A lower bound worked in full for 1,1-diborylethylene (C₂H₆B₂) with C1–C2 at 1.6 Å, (4e, 4o)

The model geometry is Cs, with these bond lengths in Å: C1–C2 1.34; B1–C2 1.56; B2–C2 1.54; C1–H1 1.08; C1–H2 1.08; B1–H3 1.17; B1–H4 1.17; B2–H5, B2–H6 1.17. Angles: B1–C2–C1 119°, B2–C2–C1 127°, H1–C1–C2 122°, H2–C1–C2 122°, H3–B1–C2 121°, H4–B1–C2 119°, H5–B2–C2 120°. Dihedrals: H5–B2–C2–C1 92°, B1–C2–C1–H1 180°, B2–C2–C1–H1 0°, H2–C1–C2–B1 0°, H3–B1–C2–C1 180°, H4–B1–C2–C1 0°. From there C1–C2 is set to 1.6 Å, the pieces moving rigidly. H is the Coulomb Hamiltonian of 4 electrons in the 4 natural orbitals of a ¹A′ CASSCF/6-31G solution, with 12 inner orbitals (11 a′, 1 a″) kept full.

Orbitals (Cs labels; main atomic weights):
1 (a′): σ(C1–C2); C2 2p 39%, C1 2p 38%
2 (a″): π(C1–C2); C1 2p 47%, C2 2p 44%
3 (a″): π*(C1–C2); C1 2p 53%, C2 2p 41%
4 (a′): σ*(C1–C2); C2 2p 31%, C1 2p 30%, C1 2s 19%

With E_pq = Σ_σ a†_pσ a_qσ, and leaving out the constant energy of the nuclei and inner orbitals, H = Σ h_pq E_pq + ½ Σ (pq|rs)(E_pq E_rs − δ_qr E_ps). The integrals below, rounded to whole millihartrees (mEh), define this finite model, whose lower bounds say nothing about the continuum. Those not related to them by permutation symmetry are zero.
h₁₁ = −2077, h₂₂ = −1565, h₃₃ = −1433, h₄₄ = −1379, h₁₄ = −16, h₂₃ = 28
(11|11) = 616, (22|22) = 397, (33|33) = 444, (44|44) = 623, (11|22) = 438, (11|33) = 448, (11|44) = 601, (22|33) = 412, (22|44) = 447, (33|44) = 472
(12|12) = 38, (13|13) = 17, (14|14) = 155, (23|23) = 139, (24|24) = 25, (34|34) = 36
(11|14) = 10, (11|23) = −15, (12|13) = −4, (12|24) = 1, (12|34) = −34, (13|24) = −20, (13|34) = 5, (14|22) = 3, (14|23) = −114, (14|33) = 17, (14|44) = 11, (22|23) = −8, (23|33) = −26, (23|44) = −16, (24|34) = −2

Enclose its lowest singlet energy E by a trial state and a certificate short enough to check.

Energy bounds are rounded outwards (lower ones down, upper ones up), and floors on eigenvalues and the certificate's constant are rounded down. Gaps come from the printed energies.

The determinant Φ with occupations |2200⟩ has E₀ = 2h₁₁ + 2h₂₂ + (11|11) + (22|22) + 4(11|22) − 2(12|12) = −4595. These orthogonal functions have its spin:
E₃₂²Φ/2, with coupling to Φ (23|23) = 139, lies −2h₂₂ + 2h₃₃ − (22|22) + (33|33) − 4(11|22) + 4(11|33) + 2(12|12) − 2(13|13) = 393 above it
E₃₂E₄₁Φ, with squared norm 4 and coupling to Φ −2(13|24) + 4(14|23) = −416
E₄₁²Φ/2, with coupling to Φ (14|14) = 155
E₃₁²E₄₂²Φ/4, with coupling to Φ 0
On Φ and these, H − E₀ has the lower triangle [0; 139, 393; −416, −388, 4780; 155, 0, −388, 1465; 0, 155, −416, 139, 1854]. The coefficients 1, −0.26, 0.06, −0.09, 0.04 give E ≤ −4595 − 81.4179/1.0917 ≤ −4669.57. Full CI, which is numerically exact, gives E ≤ −4673.505, so the correlation energy E₀ − E is 78.505 mEh.

On 4 electrons, H is a sum over pairs of K = (h + h′)/3 + v, where h and h′ act on the pair's two electrons and v is their repulsion. A singlet has on average 3 singlet and 3 triplet pairs. Each costs at least K's lowest eigenvalue for its spin (the D condition). The normalized pair 11 has 2×(−2077)/3 + 616 = −768.7, and 12 has (−2077 − 1565)/3 + 438 ± 38. Here are K's blocks, as rounded lower triangles, each with a floor on its eigenvalues that was proved by exact elimination.
Singlet 11, 14, 22, 23, 33, 44: [−768.7; 6.6, −396.0; 38.0, 1.4, −646.3; −5.7, −54.0, 1.9, −448.3; 17.0, 7.1, 139.0, −23.6, −511.3; 155.0, 8.0, 25.0, −2.8, 36.0, −296.3] ≥ −821.6
Singlet 12, 13, 24, 34: [−738.0; −9.7, −705.0; −1.3, −148.0, −509.3; −134.0, 16.7, −8.7, −429.3] ≥ −791.7
Triplet 12, 13, 24, 34: [−814.0; −1.7, −739.0; 3.3, 80.0, −559.3; 94.0, −6.7, −4.7, −501.3] ≥ −840.2
Triplet 14, 23: [−706.0; −14.0, −726.3] ≥ −733.5
So E ≥ −3×821.6 − 3×840.2 = −4985.4, a gap of 397% of the correlation energy.

Holes give the Q condition. The full shell has the Fock elements F₁₁ = −2077 + 616 + 2×438 − 38 + 2×448 − 17 + 2×601 − 155 = 1303, F₂₂ = −1565 + 397 + 2×438 − 38 + 2×412 − 139 + 2×447 − 25 = 1224, F₃₃ = −1433 + 444 + 2×448 − 17 + 2×412 − 139 + 2×472 − 36 = 1483, F₄₄ = −1379 + 623 + 2×601 − 155 + 2×447 − 25 + 2×472 − 36 = 2068, F₁₄ = 39 and F₂₃ = −62, and the energy tr(h + F) = −376. Its 4 holes have −F for h and the same repulsion, and form 3 singlet and 3 triplet pairs.
Singlet 11, 14, 22, 23, 33, 44: [−252.7; −4.2, −367.7; 38.0, 1.4, −419.0; −5.7, −54.0, 17.9, −351.3; 17.0, 7.1, 139.0, −7.5, −544.7; 155.0, −2.8, 25.0, −2.8, 36.0, −755.7] ≥ −803.2
Singlet 12, 13, 24, 34: [−366.3; 1.7, −463.7; −9.0, −148.0, −625.3; −134.0, 9.0, 2.7, −675.7] ≥ −727.1
Triplet 12, 13, 24, 34: [−442.3; 9.7, −497.7; 11.0, 80.0, −675.3; 94.0, 1.0, 6.7, −747.7] ≥ −774.6
Triplet 14, 23: [−677.7; −14.0, −629.3] ≥ −681.5
So E ≥ −376 − 3×803.2 − 3×774.6 = −5109.4, a gap of 555%.

Subtracting squares first does better. Let γ_pq = ⟨E_pq⟩ and Γ_pq,rs = Σ_στ ⟨a†_pσ a†_qτ a_sτ a_rσ⟩ = Γ_qp,sr = Γ_rs,pq in a real state, so that ⟨H⟩ = Σ h_pq γ_pq + ½ Σ (pr|qs) Γ_pq,rs. ‖B‖² is ⟨B†B⟩ summed over any spin components, P†_pq = a†_p↑a†_q↓ + a†_q↑a†_p↓ (one term if p = q), T†_pq creates a normalized triplet pair, and σ_pq = a†_p σ a_q with Pauli's matrices.
s₁ = ‖E₁₄ − 0.45E₂₃ − 0.25E₃₂ + 0.15E₄₁‖² = 0.0225γ₁₁ + 0.0625γ₂₂ + 0.2025γ₃₃ + γ₄₄ + 1.0225Γ₁₄,₄₁ + 0.265Γ₂₃,₃₂ + 0.3Γ₁₁,₄₄ − 0.635Γ₁₂,₄₃ − 0.975Γ₁₃,₄₂ + 0.225Γ₂₂,₃₃
s₂ = ‖T†₁₄‖² = 3 − 1.5γ₁₁ − 1.5γ₄₄ + 0.5Γ₁₄,₁₄ − 0.5Γ₁₄,₄₁
s₃ = ‖P†₁₁ + 0.33P†₂₂ + 0.12P†₄₄ + 0.1P†₃₃‖² = 1.1333 − γ₁₁ − 0.1089γ₂₂ − 0.01γ₃₃ − 0.0144γ₄₄ + 0.5Γ₁₁,₁₁ + 0.05445Γ₂₂,₂₂ + 0.005Γ₃₃,₃₃ + 0.0072Γ₄₄,₄₄ + 0.33Γ₁₁,₂₂ + 0.1Γ₁₁,₃₃ + 0.12Γ₁₁,₄₄ + 0.033Γ₂₂,₃₃ + 0.0396Γ₂₂,₄₄ + 0.012Γ₃₃,₄₄
s₄ = ‖E₁₂ − 0.58E₄₃ + 0.05E₂₄ − 0.03E₁₃‖² = γ₂₂ + 0.3373γ₃₃ + 0.0025γ₄₄ − 0.06γ₂₃ + Γ₁₂,₂₁ + 0.0009Γ₁₃,₃₁ + 0.0025Γ₂₄,₄₂ + 0.3364Γ₃₄,₄₃ − 0.06Γ₁₂,₃₁ − 1.16Γ₁₃,₂₄ + 0.0348Γ₁₃,₃₄ + 0.1Γ₁₄,₂₂ − 0.003Γ₁₄,₃₂ − 0.058Γ₂₃,₄₄
s₅ = ‖σ₁₄ − 0.41σ₂₃ + 0.19σ₃₂ − 0.13σ₄₁‖² = 0.0507γ₁₁ + 0.1083γ₂₂ + 0.5043γ₃₃ + 3γ₄₄ − 2.0338Γ₁₄,₁₄ − 1.0169Γ₁₄,₄₁ − 0.4084Γ₂₃,₂₃ − 0.2042Γ₂₃,₃₂ + 0.78Γ₁₁,₄₄ − 0.9732Γ₁₂,₃₄ − 0.4866Γ₁₂,₄₃ + 1.7388Γ₁₃,₂₄ + 0.8694Γ₁₃,₄₂ + 0.4674Γ₂₂,₃₃
s₆ = ‖E₂₃ + 0.52E₁₄ + 0.21E₃₂ − 0.06E₄₁‖² = 0.0036γ₁₁ + 0.0441γ₂₂ + γ₃₃ + 0.2704γ₄₄ + 0.274Γ₁₄,₄₁ + 1.0441Γ₂₃,₃₂ − 0.0624Γ₁₁,₄₄ + 0.0984Γ₁₂,₄₃ + 1.0148Γ₁₃,₄₂ + 0.42Γ₂₂,₃₃
s₇ = ‖P†₂₃ + 0.38P†₂₂‖² = 2.1444 − 1.1444γ₂₂ − γ₃₃ − 0.76γ₂₃ + 0.0722Γ₂₂,₂₂ + Γ₂₃,₂₃ + Γ₂₃,₃₂ + 0.76Γ₂₂,₂₃
s₈ = ‖E₁₃ + 0.16E₂₄ − 0.09E₄₃ − 0.03E₁₂‖² = 0.0009γ₂₂ + 1.0081γ₃₃ + 0.0256γ₄₄ − 0.06γ₂₃ + 0.0009Γ₁₂,₂₁ + Γ₁₃,₃₁ + 0.0256Γ₂₄,₄₂ + 0.0081Γ₃₄,₄₃ − 0.06Γ₁₂,₃₁ + 0.0054Γ₁₃,₂₄ − 0.18Γ₁₃,₃₄ − 0.0096Γ₁₄,₂₂ + 0.32Γ₁₄,₃₂ − 0.0288Γ₂₃,₄₄
s₉ = ‖P†₂₂ − 0.35P†₁₁ + 0.28P†₃₃‖² = 1.2009 − 0.1225γ₁₁ − γ₂₂ − 0.0784γ₃₃ + 0.06125Γ₁₁,₁₁ + 0.5Γ₂₂,₂₂ + 0.0392Γ₃₃,₃₃ − 0.35Γ₁₁,₂₂ − 0.098Γ₁₁,₃₃ + 0.28Γ₂₂,₃₃
s₁₀ = ‖E₂₄ − 0.16E₁₃ + 0.04E₄₃ − 0.03E₁₂‖² = 0.0009γ₂₂ + 0.0272γ₃₃ + γ₄₄ + 0.0096γ₂₃ + 0.0009Γ₁₂,₂₁ + 0.0256Γ₁₃,₃₁ + Γ₂₄,₄₂ + 0.0016Γ₃₄,₄₃ + 0.0096Γ₁₂,₃₁ − 0.0024Γ₁₃,₂₄ − 0.0128Γ₁₃,₃₄ − 0.06Γ₁₄,₂₂ − 0.32Γ₁₄,₃₂ + 0.08Γ₂₃,₄₄

In ⟨H⟩ − 315.7s₁ − 106.2s₂ − 138s₃ − 66s₄ − 22s₅ − 44s₆ − 16.3s₇ − 49s₈ − 29.1s₉ − 51s₁₀, these coefficients change:
constant: −3×106.2 − 1.1333×138 − 2.1444×16.3 − 1.2009×29.1 ≥ −544.9
γ₁₁: −2077 − 0.0225×315.7 + 1.5×106.2 + 138 − 0.0507×22 − 0.0036×44 + 0.1225×29.1 ≈ −1784.51
γ₂₂: −1565 − 0.0625×315.7 + 0.1089×138 − 66 − 0.1083×22 − 0.0441×44 + 1.1444×16.3 − 0.0009×49 + 29.1 − 0.0009×51 ≈ −1592.36
γ₃₃: −1433 − 0.2025×315.7 + 0.01×138 − 0.3373×66 − 0.5043×22 − 44 + 16.3 − 1.0081×49 + 0.0784×29.1 − 0.0272×51 ≈ −1605.11
γ₄₄: −1379 − 315.7 + 1.5×106.2 + 0.0144×138 − 0.0025×66 − 3×22 − 0.2704×44 − 0.0256×49 − 51 ≈ −1663.73
γ₂₃: 56 + 0.06×66 + 0.76×16.3 + 0.06×49 − 0.0096×51 ≈ 74.8
Γ₁₁,₁₁: 308 − 0.5×138 − 0.06125×29.1 ≈ 237.22
Γ₁₂,₂₁: 38 − 66 − 0.0009×49 − 0.0009×51 = −28.09
Γ₁₃,₃₁: 17 − 0.0009×66 − 49 − 0.0256×51 ≈ −33.37
Γ₁₄,₁₄: 601 − 0.5×106.2 + 2.0338×22 ≈ 592.64
Γ₁₄,₄₁: 155 − 1.0225×315.7 + 0.5×106.2 + 1.0169×22 − 0.274×44 ≈ −104.39
Γ₂₂,₂₂: 198.5 − 0.05445×138 − 0.0722×16.3 − 0.5×29.1 ≈ 175.26
Γ₂₃,₂₃: 412 + 0.4084×22 − 16.3 ≈ 404.68
Γ₂₃,₃₂: 139 − 0.265×315.7 + 0.2042×22 − 1.0441×44 − 16.3 ≈ −2.41
Γ₂₄,₄₂: 25 − 0.0025×66 − 0.0256×49 − 51 ≈ −27.42
Γ₃₃,₃₃: 222 − 0.005×138 − 0.0392×29.1 ≈ 220.17
Γ₃₄,₄₃: 36 − 0.3364×66 − 0.0081×49 − 0.0016×51 ≈ 13.32
Γ₄₄,₄₄: 311.5 − 0.0072×138 ≈ 310.51
Γ₁₁,₂₂: 38 − 0.33×138 + 0.35×29.1 ≈ 2.65
Γ₁₁,₃₃: 17 − 0.1×138 + 0.098×29.1 ≈ 6.05
Γ₁₁,₄₄: 155 − 0.3×315.7 − 0.12×138 − 0.78×22 + 0.0624×44 ≈ 29.32
Γ₁₂,₃₁: −8 + 0.06×66 + 0.06×49 − 0.0096×51 ≈ −1.59
Γ₁₂,₃₄: −40 + 0.9732×22 ≈ −18.59
Γ₁₂,₄₃: −228 + 0.635×315.7 + 0.4866×22 − 0.0984×44 ≈ −21.15
Γ₁₃,₂₄: −68 + 1.16×66 − 1.7388×22 − 0.0054×49 + 0.0024×51 ≈ −29.84
Γ₁₃,₃₄: 10 − 0.0348×66 + 0.18×49 + 0.0128×51 ≈ 17.18
Γ₁₃,₄₂: −228 + 0.975×315.7 − 0.8694×22 − 1.0148×44 ≈ 16.03
Γ₁₄,₂₂: 2 − 0.1×66 + 0.0096×49 + 0.06×51 ≈ −1.07
Γ₁₄,₃₂: −40 + 0.003×66 − 0.32×49 + 0.32×51 ≈ −39.16
Γ₂₂,₂₃: −16 − 0.76×16.3 ≈ −28.39
Γ₂₂,₃₃: 139 − 0.225×315.7 − 0.033×138 − 0.4674×22 − 0.42×44 − 0.28×29.1 ≈ 26.5
Γ₂₂,₄₄: 25 − 0.0396×138 ≈ 19.54
Γ₂₃,₄₄: −4 + 0.058×66 + 0.0288×49 − 0.08×51 ≈ −2.84
Γ₃₃,₄₄: 36 − 0.012×138 ≈ 34.34
Sharing each, unrounded, among its equal moments gives new integrals, and a new K.
Singlet 11, 14, 22, 23, 33, 44: [−715.24; 6.60, −661.16; 2.65, −0.76, −711.06; −5.66, −53.58, −2.44, −663.55; 6.05, 7.07, 26.50, −19.14, −629.73; 29.32, 8.01, 19.54, −2.01, 34.34, −488.14] ≥ −719.51
Singlet 12, 13, 24, 34: [−715.71; −3.33, −715.24; −1.33, −6.90, −665.78; −19.87, 20.25, −5.53, −604.29] ≥ −719.49
Triplet 12, 13, 24, 34: [−659.53; −1.74, −648.51; 3.33, −22.93, −610.94; 1.28, −3.08, −1.53, −630.93] ≥ −659.83
Triplet 14, 23: [−452.38; −14.42, −658.73] ≥ −659.74
So E ≥ −544.9 − 3×719.51 − 3×659.83 = −4682.92, a gap of 12%, and with the short trial state −4682.92 ≤ E ≤ −4669.57.

What each square buys, with the weights optimized afresh each time:
square | E ≥ with those up to it | E ≥ with all but it
s₁ | −4860.7 | −4857.6
s₂ | −4773.2 | −4756.1
s₃ | −4739.5 | −4751.1
s₄ | −4696.8 | −4724.5
s₅ | −4693.6 | −4690.3
s₆ | −4690.5 | −4688.1
s₇ | −4689.8 | −4688.2
s₈ | −4689.4 | −4689.3
s₉ | −4684.9 | −4689.0
s₁₀ | −4682.6 | −4684.9

A semidefinite program over all squares of aa, a†a† and a†a (DQG) certifies −4676.37 (a gap of 3.6%, in 0.02 s). Adding T1 and T2′, the sums of two squares of cubic operators whose three-electron terms cancel, gives −4673.656 (a gap of 0.19%, in 0.04 s).